Temple and Lehmann bounds for a Coulomb, logarithmic and linear potential for bottom–charm mesons in the d wave

In the continuum in three dimensions, H = −0.4∇² + V(r), in GeV and GeV⁻¹, for a reduced mass of 1.25, with V(r) = −0.25/r + 0.4 ln r + 0.1r. Bound the lowest level E with ℓ = 2, using N-term polynomials in r times r³ e^(−r) or in r² times r³ e^(−0.15r²) as reduced radial functions. Errors are relative to the kinetic energy.

Bounds are rounded outwards (lower ones down, upper ones up), and Temple's parameter ρ is rounded down. Errors and the gap come from the printed numbers.

Temple's bound, E ≥ ⟨H⟩ − σ²/(ρ − ⟨H⟩) with σ² = ⟨H²⟩ − ⟨H⟩², follows from (H − E)(H − ρ) ≥ 0. It needs a ρ above ⟨H⟩ and no higher than the rest of this sector's spectrum. Interval arithmetic shows V + 2.4/r² ≥ 1.9316 + 0.0456909/sinh²(0.17r) − 1.52592 sech²(0.17r). That Pöschl–Teller potential, a constant plus 0.4[α²s(s − 1)/sinh²(αr) − α²b(b + 1) sech²(αr)] with α = 0.17, s = 2.55 and b = 11, adds 0.4[−α²(b − s − 2n)²] to that constant for n nodes. It therefore has its second level at 1.9316 + 0.4[−(0.17·6.45)²] ≈ 1.4507, so take ρ = 1.45. For reference, node counting gives 1.12226141 < E < 1.12226142, with a kinetic energy near 0.409. The tables give the N-term Ritz upper bound, that state's variance and Temple bound, and Lehmann's lower bound. Brackets give errors from the middle of the node count's interval.

For u = r³ e^(−r), Hu/u = 2.15/r − 0.4 + 0.1r + 0.4 ln r. ⟨1/r⟩ = 1/3 ≈ 0.333333, ⟨r⟩ = 7/2 = 3.5 and ⟨ln r⟩ ≈ 1.17964, so ⟨H⟩ ≈ 1.13852. The square is 4.6225/r² − 1.72/r + 0.59 − 0.08r + 0.01r² + 0.16 ln²(r) + 1.72 ln(r)/r − 0.32 ln r + 0.08r ln r, so ⟨H²⟩ ≈ 0.61633 − 0.57333 + 0.59000 − 0.28000 + 0.14000 + 0.24721 + 0.58077 − 0.37748 + 0.37030 ≈ 1.31380 and σ² ≈ 0.01757. Temple subtracts 0.01757/0.3115 ≈ 0.05640.
With u normalized and ru added, the matrices of 1, H and H² are S ≈ [[1, 3.5], [3.5, 14]], H ≈ [[1.13852, 4.00149], [4.00149, 16.731]] and G ≈ [[1.3138, 4.59747], [4.59747, 20.3266]]. From the unrounded entries, Ritz's equation is λ² − 2.66276λ + 1.73522 ≈ 0. Lehmann's bound, the best Temple bound in the span, is the root below ρ of det(G − ρH − λ(H − ρS)), here λ² − 3.88730λ + 3.08099 ≈ 0.
N | Ritz | its σ² | its Temple bound | Lehmann
1 | 1.139 (4.1%) | 0.0176 | 1.082 (9.8%) | 1.082 (9.8%)
2 | 1.1382 (3.9%) | 0.01972 | 1.074 (12%) | 1.108 (3.5%)
3 | 1.1251 (0.69%) | 0.00259 | 1.1171 (1.3%) | 1.1210 (0.31%)
4 | 1.12253 (0.066%) | 0.000891 | 1.1198 (0.60%) | 1.1212 (0.26%)
6 | 1.122309 (0.012%) | 0.0000933 | 1.12202 (0.059%) | 1.12216 (0.025%)
8 | 1.1222644 (0.00073%) | 0.0000169 | 1.122212 (0.012%) | 1.122239 (0.0055%)
At N = 8 (0.1 s), the Ritz state's innermost 1% of probability carries 76% of σ², and its outermost 1% carries 8%. The node count's ρ = 1.462 would take Lehmann's bound to 1.122251 (0.0025%).

For u = r³ e^(−0.15r²), Hu/u = −0.25/r + 0.84 + 0.1r − 0.036r² + 0.4 ln r. ⟨1/r⟩ = 8√30/(75√π) ≈ 0.3296207, ⟨r⟩ = 16√30/(15√π) ≈ 3.296207, ⟨r²⟩ = 35/3 ≈ 11.66667 and ⟨ln r⟩ ≈ 1.153565, so ⟨H⟩ ≈ 1.1286414. The square is 0.0625/r² − 0.42/r + 0.6556 + 0.186r − 0.05048r² − 0.0072r³ + 0.001296r⁴ + 0.16 ln²(r) − 0.2 ln(r)/r + 0.672 ln r + 0.08r ln r − 0.0288r² ln r, so ⟨H²⟩ ≈ 0.00750000 − 0.13844067 + 0.65560000 + 0.61309441 − 0.58893333 − 0.31643583 + 0.22680000 + 0.22612816 − 0.07010231 + 0.77519549 + 0.32435865 − 0.43559775 ≈ 1.2791668 and σ² ≈ 0.005335. Temple subtracts 0.005335/0.3214 ≈ 0.01660.
Adding r²u gives S ≈ [[1, 11.6667], [11.6667, 175]], H ≈ [[1.12864, 13.1209], [13.1209, 210.956]] and G ≈ [[1.27917, 14.8058], [14.8058, 259.793]]. From the unrounded entries, Ritz's equation is λ² − 2.630945λ + 1.695506 ≈ 0. Lehmann's is λ² − 2.938483λ + 2.031081 ≈ 0.
N | Ritz | its σ² | its Temple bound | Lehmann
1 | 1.1287 (1.6%) | 0.00534 | 1.112 (2.5%) | 1.112 (2.5%)
2 | 1.1285 (1.5%) | 0.00532 | 1.111 (2.8%) | 1.112 (2.5%)
3 | 1.12295 (0.17%) | 0.00128 | 1.1190 (0.80%) | 1.1198 (0.60%)
4 | 1.12281 (0.13%) | 0.00107 | 1.1195 (0.68%) | 1.1198 (0.60%)
6 | 1.12238 (0.029%) | 0.000369 | 1.1212 (0.26%) | 1.12138 (0.22%)
8 | 1.122300 (0.0094%) | 0.000170 | 1.12178 (0.12%) | 1.12182 (0.11%)
At N = 8 (0.8 s), the Ritz state's innermost 1% of probability carries 62% of σ², and its outermost 1% carries 5%.

With ρ = 1.45, the tables give at best 1.122239 ≤ E ≤ 1.1222644, a gap of 0.0062%.